Stability against breakup of charges (−2, −2, +3, +2) of masses (2, 2, 1, 1)

Four point charges move in continuous three-dimensional space, with H = Σ pᵢ²/2mᵢ + Σᵢ<ⱼ qᵢqⱼ/rᵢⱼ and ħ = 1. Particles 1 to 4 have charges −2, −2, +3, +2 and masses 2, 2, 1, 1. E is the bottom of the spectrum, at zero total momentum, with identical particles symmetric in space. Labels such as 13 name groups of particles. Is there a bound state, and by how much?

All bounds are rounded outwards (lower ones down, upper ones up), with T and the required −V rounded up. Percentages come from the printed numbers and, except the first trial function's, are rounded down.

By the HVZ theorem the continuum starts at the lowest breakup into two fragments. A trial energy proves binding only against lower bounds on those. A fragment with no attraction counts as 0, and a pair with attraction −g/r and ν = 1/mᵢ + 1/mⱼ has −g²/(2ν). Triples are bounded below by a verified local energy (Barta) or by their pairs. Upper bounds come from Gaussians or from their own breakups. Rounded outwards:
13, 23: g = 6, ν = 1.5, energy −12
14, 24: g = 4, ν = 1.5, energy [−5.3334, −5.3333]
123: [−16.0340, −15.9965], at least 33% below its pair 13
124: [−5.6706, −5.6429], at least 5.8% below its pair 14
134, 234: [−12.0194, −12.0000], not shown to be below its pair 13

The breakups, up to symmetry, are:
fragments | their charges | energy
13 + 24 | +1, 0 | [−17.3334, −17.3333]
123 + 4 | −1, +2 | [−16.0340, −15.9965]
134 + 2 | +3, −2 | [−12.0194, −12.0000]
124 + 3 | −2, +3 | [−5.6706, −5.6429]
12 + 34 | −4, +5 | 0
The lowest is 13 + 24.

A first trial function is exp(−Σ aᵢⱼrᵢⱼ²), with a₁₃ = a₂₃ = 2.6, a₁₄ = a₂₄ = 0.42 and the rest zero. Its kinetic energy is (3/2)Σaν ≈ (3/2)(2 × 2.6 × 1.5 + 2 × 0.42 × 1.5) ≈ 13.59. Each ⟨1/r⟩ is √(8/(πΩ)), where Ω is the pair's resistance in a network of conductances aᵢⱼ: Ω₁₂ = 0.6623, Ω₁₃ = Ω₂₃ = 0.3579, Ω₁₄ = Ω₂₄ = 1.356, Ω₃₄ = 1.383. The potential energy is 4 × 1.961 − 12 × 2.667 − 8 × 1.370 + 6 × 1.357 ≈ −26.98. The total, about −13.39, is 23% short of −17.3334.

Sums of such Gaussians, symmetrized and with every aᵢⱼ locally optimized as a random search adds terms, under a growing cap on their widths, give in ball arithmetic the upper bounds U. Margins are relative, and rounded down.
Gaussians | U | margin below −17.3334 | seconds
1 | −15.37 | −11.4% | 0.02
3 | −17.48 | 0.845% | 0.09
8 | −18.28 | 5.46% | 0.3
20 | −18.5243 | 6.87% | 1.2
60 | −18.5729 | 7.15% | 3.2
200 | −18.5769 | 7.17% | 13

U first passes −17.3334 with three Gaussians. The system is bound, by at least 1.24. A separate splitting of H into triples gives E ≥ −20.651, so the binding energy is at most 3.32.

In the last trial state (⟨1/r⟩ is rounded so as to raise the energy, and ⟨r⟩ is uncertified):
pairs | qᵢqⱼ | ⟨1/r⟩ | ⟨r⟩ | ⟨r⟩ of the pair alone
12 | +4 | 1.9079 | 0.681 | –
13, 23 | −6 | 3.1598 | 0.511 | 0.375
14, 24 | −4 | 1.9147 | 0.785 | 0.563
34 | +6 | 1.4085 | 0.915 | –
Its potential energy is thus V ≤ −37.152, and its kinetic energy is found to be T ≤ 6.6641/m₁ + 6.6641/m₂ + 9.1652/m₃ + 2.7478/m₄. For other masses the same state, best dilated, gives E ≤ −V²/(4T). That proves binding if it's below each breakup whose fragments don't have opposite charges, since a 1/r tail binds any that do. For example:
change | T | E ≤ | those breakups ≥ | verdict
m₁ × 0.8 | 19.411 | −17.776 | −16.924 (14 + 23) | bound
m₁ × 1.25 | 17.911 | −19.265 | −18.191 (13 + 24) | bound
m₃ × 0.8 | 20.869 | −16.534 | −15.620 (13 + 24) | bound
m₃ × 1.25 | 16.745 | −20.607 | −19.180 (13 + 24) | bound
m₄ × 0.8 | 19.265 | −17.911 | −16.572 (13 + 24) | bound
m₄ × 1.25 | 18.028 | −19.140 | −18.154 (13 + 24) | bound
m₁ and m₂ × 0.8 | 20.244 | −17.045 | −16.000 (13 + 24) | bound
m₁ and m₂ × 1.25 | 17.245 | −20.009 | −18.572 (13 + 24) | bound
At the original masses it's enough that −V ≥ 35.890 > √(4 × 18.578 × 17.3334). The repulsions add up to at most 16.09 and can only raise thresholds, so they could all be 7.8% stronger.

Suppose that only one level of the trial state's symmetry lay below ρ = −17.3334, which isn't proved. With the state's variance of 6.56 and ρ − U ≥ 1.24, Temple's inequality would give E ≥ −18.57693 − 6.56/1.24 ≥ −23.87, no better than −20.651. A further calculation, which weights the residual by the inverse kinetic energy (Lehmann and Goerisch), would give −18.58138. Without the hypothesis, this shows only that some level lies between that value and ρ.